Bottom of the lowest band, from local energies, in a tetragonal lattice with space group P4/mbm

A particle in the infinite continuum has H = −∇² + V, where

V = −0.8 C₁ + 0.3 C₂
C₁ = cos z
C₂ = sin 2x sin y cos z − sin x sin 2y cos z

The coordinates are the phases bᵢ·r of the cell's reciprocal basis, so ∇² = ∂x² + ∂y² + 0.75∂z², with energies in units of ħ²b₁²/2m. Reciprocal vectors G = (h, j, l) have integer entries, and |G|² = h² + j² + 0.75l². Bound the least energy E₀, which is measured from V's mean.

Bounds are rounded outwards (lower ones down, upper ones up). Percentages come from the printed numbers.

Term by term V ≥ −(0.8×1 + 0.3×2) = −1.4, and subdividing the cell proves V ≥ v = −1.27. To improve on E₀ ≥ −1.27, write H = (∇ + ∇S)†·(∇ + ∇S) + ε, with S real and periodic. Here ε = V + ∇²S − |∇S|² is the local energy of exp(−S). The first term is nonnegative and annihilates exp(−S), so min ε ≤ E₀ ≤ max ε (Barta).

Build S from C₁ and C₂. Each symmetrized wave C below has −∇²C = tC, so its coefficient in ∇Cᵢ·∇Cⱼ is that in CᵢCⱼ times (tᵢ + tⱼ − t)/2.

wave | t | size at most
C₁ | 0.75 | 1
C₂ | 5.75 | 2
C₃ = cos x cos y | 2 | 1
C₄ = cos 2z | 3 | 1
C₅ = cos 2x + cos 2y | 4 | 2
C₆ = sin 2x sin y − sin x sin 2y | 5 | 2
C₇ = cos x cos y cos 2z | 5 | 1
C₈ = cos 2x cos 2z + cos 2y cos 2z | 7 | 2
C₉ = sin 2x sin y cos 2z − sin x sin 2y cos 2z | 8 | 2
C₁₀ = cos 3x cos y + cos x cos 3y | 10 | 2
C₁₁ = cos 3x cos y cos 2z + cos x cos 3y cos 2z | 13 | 2
C₁₂ = cos 4x + cos 4y | 16 | 2
C₁₃ = cos 3x cos 3y | 18 | 1
C₁₄ = cos 4x cos 2z + cos 4y cos 2z | 19 | 2
C₁₅ = cos 4x cos 2y + cos 2x cos 4y | 20 | 2
C₁₆ = cos 3x cos 3y cos 2z | 21 | 1
C₁₇ = cos 4x cos 2y cos 2z + cos 2x cos 4y cos 2z | 23 | 2

C₁² = 1/2 + (1/2) C₄, so |∇C₁|² = 3/8 − (3/8) C₄
C₁C₂ = (1/2) C₆ + (1/2) C₉, so ∇C₁·∇C₂ = (3/8) C₆ − (3/8) C₉
C₂² = 1/4 − (1/4) C₃ + (1/4) C₄ − (1/8) C₅ − (1/4) C₇ − (1/8) C₈ + (1/4) C₁₀ + (1/4) C₁₁ − (1/8) C₁₂ − (1/4) C₁₃ − (1/8) C₁₄ + (1/8) C₁₅ − (1/4) C₁₆ + (1/8) C₁₇, so |∇C₂|² = 23/16 − (19/16) C₃ + (17/16) C₄ − (15/32) C₅ − (13/16) C₇ − (9/32) C₈ + (3/16) C₁₀ − (3/16) C₁₁ + (9/32) C₁₂ + (13/16) C₁₃ + (15/32) C₁₄ − (17/32) C₁₅ + (19/16) C₁₆ − (23/32) C₁₇

For S = s₁C₁ + s₂C₂, ε has mean −0.375 s₁² − 1.4375 s₂², and its terms include C₁ times −0.8 − 0.75 s₁ and C₂ times 0.3 − 5.75 s₂.

The coefficients −16/15 and 6/115 would make ∇²S cancel V. Tuned for a term-by-term estimate, S = −0.4 C₁ + 0.052 C₂ gives
ε = −0.063887 − 0.5 C₁ + 0.001 C₂ + 0.003211 C₃ + 0.057127 C₄ + 0.0012675 C₅ + 0.0156 C₆ + 0.002197 C₇ + 0.0007605 C₈ − 0.0156 C₉ − 0.000507 C₁₀ + 0.000507 C₁₁ − 0.0007605 C₁₂ − 0.002197 C₁₃ − 0.0012675 C₁₄ + 0.0014365 C₁₅ − 0.003211 C₁₆ + 0.0019435 C₁₇.
The waves add up to at most 0.6493 in size, so E₀ ≥ −0.714.

Tuned for the true minimum, S = −0.57 C₁ + 0.056 C₂ gives
ε = −0.1263455 − 0.3725 C₁ − 0.022 C₂ + 0.003724 C₃ + 0.1185055 C₄ + 0.00147 C₅ + 0.02394 C₆ + 0.002548 C₇ + 0.000882 C₈ − 0.02394 C₉ − 0.000588 C₁₀ + 0.000588 C₁₁ − 0.000882 C₁₂ − 0.002548 C₁₃ − 0.00147 C₁₄ + 0.001666 C₁₅ − 0.003724 C₁₆ + 0.002254 C₁₇.
At (π/2, π/2, 0), ε ≈ −0.398, and subdivision proves −0.412 ≤ ε ≤ 0.41 everywhere.

Since min ε is concave in S, it can be maximized numerically, and then proved by subdivision. The listed waves join S in order of their terms' sizes in the last ε above. The shortfall is measured from the upper end of −0.31984 ≤ E₀ ≤ −0.31983, which Ritz's method and a Schur complement give in 596 fully symmetric functions (the ground state is positive, so it has that symmetry).

waves in S | rounded coefficients of C₁, C₂ | E₀ ≥ | relative shortfall | time
C₁ and C₂ | −0.57, 0.057 | −0.411 | 29% | 0.1 s
+ C₄, C₆ | −0.76, 0.043 | −0.351 | 9.7% | 1.9 s
+ C₃, C₉, C₁₇ | −0.77, 0.042 | −0.349 | 9.1% | 3.5 s
+ C₅, C₇, C₁₄, C₁₅, C₁₆ | −0.77, 0.045 | −0.344 | 7.6% | 0.7 s
+ C₈, C₁₀, C₁₁, C₁₂, C₁₃ | −0.76, 0.047 | −0.341 | 6.6% | 0.8 s
+ 17 more from the previous row's ε | −0.87, 0.049 | −0.3231 | 1.0% | 1.2 s

The dual of the first row minimizes the energy over densities subject only to the uncertainty relation ⟨−∇²⟩ ≥ (9/64) ⟨C₁⟩²/⟨3/8 − (3/8) C₄⟩ and those for other mixtures of C₁ and C₂. These means are uncertified:

mean of | relaxed density | ground state
C₁ | 0.67 | 0.63
C₂ | −0.15 | −0.03
−∇² | 0.17 | 0.19

Second-order perturbation theory gives −0.8²×(1/2)/0.75 − 0.3²×(1/4)/5.75 ≈ −0.4306, which is provably too low, by about 35% of |E₀|.